Certified bond orders and charges of a C₁₂H₁₂ non-Kekulé diradical with one pentagon in the Hubbard model

The molecule is C₁₂H₁₂, with the SMILES [CH2]C(=C)C(=C)C1=C([CH2])C=CC1=C. Its 12 carbons, numbered in that order, have one π orbital each, and the 12 bonds are 1–2–3, 4–5, 6–7–8, 9–10–11–12, 2–4, 4–6, 6–11 and 7–9. The Hamiltonian is H = −t Σ hᵢⱼ + U Σ nᵢ↑nᵢ↓, where hᵢⱼ = Σσ (c†ᵢσ cⱼσ + h.c.) hops along a bond. Here t = 1 and U = 4, so energies are in units of t.

Consider the lowest state of this finite lattice model with 12 π electrons and total spin S = Sᶻ = 0, or the equal mixture if there are several. We bound its expectation values of 12 local operators X, such as h₉,₁₀, n₆, n₁↑n₁↓ and S₉·S₁₀. A bond's order is ⟨hᵢⱼ⟩/2.

Bounds are rounded outwards (lower ones down, upper ones up, after a tiny safety margin that can shift even round values). Ratios and percentages come from the printed numbers.

The Hückel levels are −2.381, −1.835, −1.247, −1, −0.570, 0 (twice), 0.445, 0.845, 1.685, 1.802 and 2.255, so 12 free electrons leave an open shell, with two in the two orbitals at 0. A Lanczos vector of spin 0 over 853,776 determinants shows that the lowest singlet has ⟨H⟩ ≤ −6.5036, against −5.1959 for the best determinant found, a correlation energy of 1.3077. So that singlet's ⟨X⟩ lies between the least and greatest values over all moments that obey its ceiling on ⟨H⟩, make ⟨A†B⟩ a positive semidefinite matrix, and have ⟨A†Z⟩ = 0 for Z = Σnᵢ − 12 and the total Sᶻ and S⁺. They are also invariant under spin rotations and the four permutations of the atoms that preserve H. A and B run over 1, cᵢσ, nᵢ, nᵢ↑nᵢ↓, cᵢ↑cᵢ↓ and the spins Sᵢ and the families below, together with adjoints, spin-rotated images and i ↔ j.

level | added | moments | ⟨H⟩ ≥ | room under the ceiling | room/correlation energy | seconds for all X
1 | nᵢ↓cᵢ↑ on the 12 atoms | 358 | −7.7238 | 1.2202 | 93% | 3.0
2 | Sᶻᵢcⱼ↑ + S⁻ᵢcⱼ↓ on the 12 bonds | 703 | −6.9822 | 0.4786 | 37% | 11
3 | Sᶻᵢcₖ↑ + S⁻ᵢcₖ↓ on the 17 pairs i, k two bonds apart; c†ᵢσ cⱼσ′ and cᵢσ cⱼσ′ on the 12 bonds | 1825 | −6.7216 | 0.2180 | 17% | 96
4 | stationarity conditions, ⟨[H, A†B]⟩ = 0, true of any eigenstate, for A and B of the form cᵢ↑ or nᵢ↓cᵢ↑ | 1901 | −6.7181 | 0.2145 | 16% | 110

Each end of each interval on ⟨X⟩ has its own verified certificate.

X | level 1 | level 2 | level 3 | level 4 | symmetry-averaged trial state
h₁₂ | [0.03, 1.42] | [0.42, 1.35] | [0.608, 1.264] | [0.756, 1.112] | 0.994
h₂₄ | [−0.61, 1.77] | [−0.13, 1.47] | [0.122, 1.235] | [0.247, 1.094] | 0.651
h₄₅ | [−0.51, 1.98] | [0.04, 1.82] | [0.383, 1.638] | [0.495, 1.406] | 1.097
h₇₉ | [−0.15, 1.70] | [0.12, 1.42] | [0.272, 1.180] | [0.352, 1.104] | 0.635
h₉,₁₀ | [−0.52, 1.98] | [0.19, 1.85] | [0.582, 1.711] | [0.689, 1.473] | 1.269
h₉,₁₀ − h₇₉ | [−1.75, 1.91] | [−0.96, 1.54] | [−0.428, 1.304] | [−0.286, 1.058] | 0.634
n₆ | [0.43, 1.58] | [0.66, 1.37] | [0.784, 1.238] | [0.884, 1.131] | 1.006
n₈ | [0.66, 1.33] | [0.78, 1.20] | [0.857, 1.130] | [0.929, 1.062] | 0.993
n₁↑n₁↓ | [−0.01, 0.33] | [0.00, 0.22] | [0.007, 0.152] | [0.033, 0.118] | 0.057
n₄↑n₄↓ | [−0.01, 0.57] | [0.00, 0.38] | [0.022, 0.279] | [0.066, 0.211] | 0.121
S₇·S₉ | [−0.72, 0.72] | [−0.55, 0.13] | [−0.400, 0.052] | [−0.387, 0.050] | −0.123
S₉·S₁₀ | [−0.75, 0.75] | [−0.71, 0.14] | [−0.657, −0.088] | [−0.605, −0.111] | −0.496

No level proves that bond 9–10 has a higher order than 7–9, as in the trial state. Subtracting level 4's intervals of h₉,₁₀ and h₇₉ would give [−0.415, 1.121], 1.14 times as wide as bounding the difference itself. Stationarity narrows the intervals by 3% for S₇·S₉ up to 51% for n₈.

A worse trial state raises the ceiling. At level 3 the interval for h₇₉ then grows like this:

ceiling raised by | room | interval | width/√room
0 | 0.2180 | [0.272, 1.180] | 1.9
0.2 | 0.4180 | [0.121, 1.355] | 1.9
0.7 | 0.9180 | [−0.128, 1.625] | 1.8
3 | 3.2180 | [−0.803, 1.990] | 1.6

From the first row to the third, the width goes as the room to the power 0.46, near the ½ expected if the least energy at fixed ⟨X⟩ is quadratic in ⟨X⟩.